A sum of squares for ten Majorana fermions with eight couplings

The γᵢ are Hermitian, with γᵢγⱼ + γⱼγᵢ = 2δᵢⱼ, and act on 32 states, of both fermion parities. A string is a Hermitian product such as iγ₁γ₂, and squares to 1. Enclose the lowest eigenvalue E₀ of
  (a) H = 3iγ₁γ₂ + 4iγ₃γ₉ − 4iγ₄γ₆ − 2iγ₉γ₁₀ + 4γ₂γ₇γ₈γ₁₀ − 2γ₃γ₄γ₇γ₁₀ − 4γ₄γ₅γ₈γ₉ + 2γ₅γ₆γ₈γ₉
  (b) H = −2iγ₁γ₂ + iγ₃γ₉ + 2iγ₄γ₆ − 2iγ₉γ₁₀ − 2γ₂γ₇γ₈γ₁₀ − 2γ₃γ₄γ₇γ₁₀ + 2γ₄γ₅γ₈γ₉ + γ₅γ₆γ₈γ₉

Bounds are rounded outwards (lower ones down, upper ones up). Unless stated otherwise, percentages come from the rounded numbers as printed.

(a) Giving each term its own lowest eigenvalue, E₀ ≥ −25. The aim is to write the energy as a constant plus squares A†A, whose means cannot be negative. Take
  A₁ = 6 + 9γ₂γ₇γ₈γ₁₀ + γ₃γ₁₀ + iγ₃γ₄γ₅γ₈ − 2iγ₃γ₅γ₆γ₈ − 6iγ₁γ₇γ₈γ₁₀
    A₁†A₁ = 159 + 108γ₂γ₇γ₈γ₁₀ − 18γ₂γ₃γ₇γ₈ + 18iγ₂γ₃γ₄γ₅γ₇γ₁₀ − 36iγ₂γ₃γ₅γ₆γ₇γ₁₀ + 108iγ₁γ₂
  A₂ = 8 − 6iγ₄γ₆ − 3γ₃γ₄γ₇γ₁₀ − 3γ₄γ₅γ₈γ₉
    A₂² = 118 − 96iγ₄γ₆ − 48γ₃γ₄γ₇γ₁₀ − 48γ₄γ₅γ₈γ₉
  A₃ = 8 + 6iγ₃γ₉ − 3iγ₉γ₁₀ − 3γ₄γ₅γ₈γ₉ + 3γ₅γ₆γ₈γ₉ − iγ₂γ₇γ₈γ₉ + γ₂γ₄γ₅γ₇γ₉γ₁₀ − 2γ₂γ₅γ₆γ₇γ₉γ₁₀
    A₃†A₃ = 133 + 96iγ₃γ₉ − 48iγ₉γ₁₀ − 48γ₄γ₅γ₈γ₉ + 48γ₅γ₆γ₈γ₉ + 12γ₂γ₃γ₇γ₈ − 12iγ₂γ₃γ₄γ₅γ₇γ₁₀ + 24iγ₂γ₃γ₅γ₆γ₇γ₁₀ + 24γ₂γ₇γ₈γ₁₀
Let W = 2A₁†A₁ + 3A₂² + 3A₃†A₃, and compare it with the energy term by term:
operator | coefficient in W | in 72H
iγ₁γ₂ | 2·108 = 216 | 216
iγ₃γ₉ | 3·96 = 288 | 288
iγ₄γ₆ | 3·(−96) = −288 | −288
iγ₉γ₁₀ | 3·(−48) = −144 | −144
γ₂γ₇γ₈γ₁₀ | 2·108 + 3·24 = 288 | 288
γ₃γ₄γ₇γ₁₀ | 3·(−48) = −144 | −144
γ₄γ₅γ₈γ₉ | 3·(−48) + 3·(−48) = −288 | −288
γ₅γ₆γ₈γ₉ | 3·48 = 144 | 144
γ₂γ₃γ₇γ₈ | 2·(−18) + 3·12 = 0 | 0
iγ₂γ₃γ₄γ₅γ₇γ₁₀ | 2·18 + 3·(−12) = 0 | 0
iγ₂γ₃γ₅γ₆γ₇γ₁₀ | 2·(−36) + 3·24 = 0 | 0
1 | 2·159 + 3·118 + 3·133 = 1071 | 0
So 72H = W − 1071. As ⟨W⟩ ≥ 0, E₀ ≥ −119/8 = −14.875.

For an upper bound, start from the uniform mixture with iγ₄γ₆ = 1, iγ₃γ₉ = γ₂γ₇γ₈γ₁₀ = −1. With c = cos θ and s = sin θ, U = exp(iθG/2) has U†PU = cP + i·sPG if P anticommutes with G. Apply U in turn for
  G = γ₁γ₇γ₈γ₁₀, c₁ = 4/5, s₁ = 3/5
  G = γ₃γ₄γ₅γ₈, c₂ = 12/13, s₂ = −5/13
  G = iγ₃γ₁₀, c₃ = 24/25, s₃ = 7/25
  G = γ₃γ₆γ₇γ₁₀, c₄ = 24/25, s₄ = 7/25
Only products of the fixed strings have nonzero means in the starting state, so ⟨iγ₁γ₂⟩ = −s₁ = −3/5, ⟨iγ₃γ₉⟩ = −c₂c₃c₄ = −6912/8125, ⟨iγ₄γ₆⟩ = c₂c₄ = 288/325, ⟨iγ₉γ₁₀⟩ = c₂s₃c₄ = 2016/8125, ⟨γ₂γ₇γ₈γ₁₀⟩ = −c₁c₂c₃ = −1152/1625, ⟨γ₃γ₄γ₇γ₁₀⟩ = c₂s₄ = 84/325, ⟨γ₄γ₅γ₈γ₉⟩ = −s₂ = 5/13, ⟨γ₅γ₆γ₈γ₉⟩ = 0. This gives ⟨H⟩ = 3·(−3/5) + 4·(−6912/8125) − 4·(288/325) − 2·(2016/8125) + 4·(−1152/1625) − 2·(84/325) − 4·(5/13) ≤ −14.1347.

Hence −14.875 ≤ E₀ ≤ −14.1347, a gap of 5.2% of the trial energy's depth below the spectrum's mean (at 0). Numerically (uncertified) E₀ ≈ −14.6962, so the upper bound has 76% of the slack. Of the unrounded lower bound's slack in the ground state, in shares rounded to add up, the squares in turn hold 35%, 44%, 21%.

(b) Term by term, E₀ ≥ −14. Take
  A₁ = 3 + iγ₃γ₉ − 2iγ₉γ₁₀ − γ₂γ₇γ₈γ₁₀ + γ₄γ₅γ₈γ₉ + γ₅γ₆γ₈γ₉
    A₁² = 17 + 6iγ₃γ₉ − 12iγ₉γ₁₀ − 6γ₂γ₇γ₈γ₁₀ + 6γ₄γ₅γ₈γ₉ + 6γ₅γ₆γ₈γ₉ − 2iγ₂γ₃γ₇γ₈γ₉γ₁₀
  A₂ = 2 + 3iγ₄γ₆ + iγ₅γ₆γ₈γ₉ + 2iγ₃γ₆γ₇γ₁₀
    A₂†A₂ = 18 + 12iγ₄γ₆ + 6γ₄γ₅γ₈γ₉ − 12γ₃γ₄γ₇γ₁₀
  A₃ = 3 − iγ₃γ₉ − 8γ₂γ₇γ₈γ₁₀ − 6iγ₁γ₇γ₈γ₁₀
    A₃†A₃ = 110 − 6iγ₃γ₉ − 48γ₂γ₇γ₈γ₁₀ + 16iγ₂γ₃γ₇γ₈γ₉γ₁₀ − 96iγ₁γ₂
Let W = 8A₁² + 8A₂†A₂ + A₃†A₃:
operator | in W | in 48H
iγ₁γ₂ | −96 | −96
iγ₃γ₉ | 8·6 − 6 = 42 | 48
iγ₄γ₆ | 8·12 = 96 | 96
iγ₉γ₁₀ | 8·(−12) = −96 | −96
γ₂γ₇γ₈γ₁₀ | 8·(−6) − 48 = −96 | −96
γ₃γ₄γ₇γ₁₀ | 8·(−12) = −96 | −96
γ₄γ₅γ₈γ₉ | 8·6 + 8·6 = 96 | 96
γ₅γ₆γ₈γ₉ | 8·6 = 48 | 48
iγ₂γ₃γ₇γ₈γ₉γ₁₀ | 8·(−2) + 16 = 0 | 0
1 | 8·17 + 8·18 + 110 = 390 | 0
So 48H = W − 390 + 6iγ₃γ₉. As ⟨W⟩ ≥ 0 and no string's mean exceeds 1 in size, E₀ ≥ (−390 − 6)/48 = −33/4 = −8.25.

For an upper bound, start from the uniform mixture with iγ₁γ₂ = iγ₉γ₁₀ = 1, iγ₄γ₆ = −1. Apply U in turn for
  G = γ₁γ₇γ₈γ₁₀, c₁ = 15/17, s₁ = −8/17
  G = γ₃γ₆γ₇γ₁₀, c₂ = 15/17, s₂ = −8/17
  G = γ₅γ₆γ₈γ₉, c₃ = 12/13, s₃ = −5/13
  G = iγ₃γ₁₀, c₄ = 24/25, s₄ = −7/25
Then ⟨iγ₁γ₂⟩ = c₁ = 15/17, ⟨iγ₃γ₉⟩ = c₁c₂c₃s₄ = −756/3757, ⟨iγ₄γ₆⟩ = −c₂c₃ = −180/221, ⟨iγ₉γ₁₀⟩ = c₁c₂c₃c₄ = 2592/3757, ⟨γ₂γ₇γ₈γ₁₀⟩ = −s₁c₃c₄ = 2304/5525, ⟨γ₃γ₄γ₇γ₁₀⟩ = −s₂ = 8/17, ⟨γ₄γ₅γ₈γ₉⟩ = c₂s₃ = −75/221, ⟨γ₅γ₆γ₈γ₉⟩ = 0. This gives ⟨H⟩ = −2·(15/17) − 756/3757 + 2·(−180/221) − 2·(2592/3757) − 2·(2304/5525) − 2·(8/17) + 2·(−75/221) ≤ −7.4286.

Hence −8.25 ≤ E₀ ≤ −7.4286, a gap of 11% of the trial energy's depth below the spectrum's mean (at 0). Numerically E₀ ≈ −8.0263, so the upper bound has 73% of the slack. The squares hold 29%, 20%, 18%, and the leftover terms 33%.